Four strictly correlated electrons in a row of two model atoms

On a continuous line, the density ρ is a sum of normalized peaks, with weights 2.5 for exp(−3|x|) and 1.5 for exp(−1.5|x − 3|). Pairs at distance d repel with w = 1/d. V is the least mean repulsion of any plan, a joint distribution of the four positions with density ρ.

Bounds on the repulsion are rounded outwards (lower ones down, upper ones up), but the terms of a sum to the nearest. Gaps come from the printed numbers.

Let N(x) be the mean number to the left of x. For falling, convex w, Seidl's plan is optimal (Colombo, De Pascale and Di Marino): draw t uniformly from (0, 1), and put the electrons where N(x) = t, t + 1, t + 2 and t + 3. It keeps the count in every interval as steady as whole numbers allow. Here the electrons' territories meet at x = −0.08, 0.30 and 2.73.

To bound its energy, cut t into K equal slices. Since w is convex, a pair's mean repulsion in a slice is at least w at its mean distance (Jensen), and at most the chord of w there, drawn across all distances that the positions' ranges allow (w at the least, if they are unbounded). For K = 5, with the chords from unrounded positions:
t | ranges of the positions | mean positions | repulsion ≥ | ≤
0 to 0.2 | −∞ to −0.62, −0.08 to −0.02, 0.30 to 0.46, 2.73 to 2.95 | −0.955, −0.045, 0.371, 2.848 | 1.0989 + 0.7541 + 0.2630 + 2.4038 + 0.3457 + 0.4037 ≥ 5.26 | 6.58
0.2 to 0.4 | −0.62 to −0.38, −0.02 to 0.04, 0.46 to 0.76, 2.95 to 3.15 | −0.487, 0.012, 0.590, 3.048 | 2.004 + 0.929 + 0.283 + 1.730 + 0.329 + 0.407 ≥ 5.68 | 6.10
0.4 to 0.6 | −0.38 to −0.25, 0.04 to 0.11, 0.76 to 1.70, 3.15 to 3.42 | −0.311, 0.072, 1.162, 3.275 | 2.611 + 0.679 + 0.279 + 0.917 + 0.312 + 0.473 ≥ 5.27 | 5.81
0.6 to 0.8 | −0.25 to −0.15, 0.11 to 0.19, 1.70 to 2.39, 3.42 to 3.88 | −0.197, 0.145, 2.100, 3.624 | 2.924 + 0.435 + 0.262 + 0.512 + 0.287 + 0.656 ≥ 5.07 | 5.41
0.8 to 1 | −0.15 to −0.08, 0.19 to 0.30, 2.39 to 2.73, 3.88 to ∞ | −0.1128, 0.2396, 2.5749, 4.5479 | 2.838 + 0.372 + 0.215 + 0.428 + 0.232 + 0.507 ≥ 4.59 | 5.25

Averaging over the slices, with the last upper bound standing for V in gap/V:
K | V ≥ | V ≤ | gap/V | time
1 | 4.38 | no bound | – | 0.01 s
2 | 5.00 | 9.21 | 80% | 0.01 s
5 | 5.174 | 5.830 | 13% | 0.02 s
20 | 5.235 | 5.292 | 1.1% | 0.07 s
100 | 5.2419 | 5.2463 | 0.084% | 0.3 s
500 | 5.24237 | 5.24284 | 0.0090% | 1 s

The dual certificate is the Kantorovich potential u, whose slope at x is the leftward force from the other electrons when one is at x. With u(−∞) = 0, uncertified and from unrounded positions:
x | ρ | N(x) | the others | u′ | u
−1.5 | 0.043 | 0.015 | −0.1, 0.3, 2.7 | 0.85 | 1.49
−1 | 0.19 | 0.064 | −0.1, 0.3, 2.8 | 1.75 | 2.10
−0.5 | 0.84 | 0.283 | 0.0, 0.6, 3.0 | 4.88 | 3.59
0 | 3.8 | 1.258 | −0.5, 0.5, 3.0 | 0.21 | 7.00
0.5 | 0.86 | 2.239 | −0.6, 0.0, 3.0 | −4.65 | 3.81
1 | 0.24 | 2.475 | −0.3, 0.1, 3.2 | −1.51 | 2.44
1.5 | 0.16 | 2.565 | −0.3, 0.1, 3.4 | −0.54 | 1.97
2 | 0.26 | 2.664 | −0.2, 0.1, 3.5 | −0.07 | 1.83
2.5 | 0.53 | 2.854 | −0.1, 0.2, 4.1 | 0.06 | 1.85
3 | 1.1 | 3.250 | −0.5, 0.0, 0.5 | −0.35 | 1.74
3.5 | 0.53 | 3.646 | −0.2, 0.1, 1.9 | −0.56 | 1.54
4 | 0.25 | 3.833 | −0.1, 0.2, 2.5 | −0.55 | 1.24
4.5 | 0.12 | 3.921 | −0.1, 0.2, 2.6 | −0.38 | 1.01
5 | 0.056 | 3.963 | −0.1, 0.3, 2.7 | −0.27 | 0.85
5.5 | 0.026 | 3.982 | −0.1, 0.3, 2.7 | −0.20 | 0.73

Moving the peaks, with their shapes fixed (K = 200):
centres | V ≥ | V ≤
0, 1.5 | 6.8958 | 6.8978
0, 2.25 | 5.8087 | 5.8105
0, 4.5 | 4.7287 | 4.7303
0, 6 | 4.5046 | 4.5062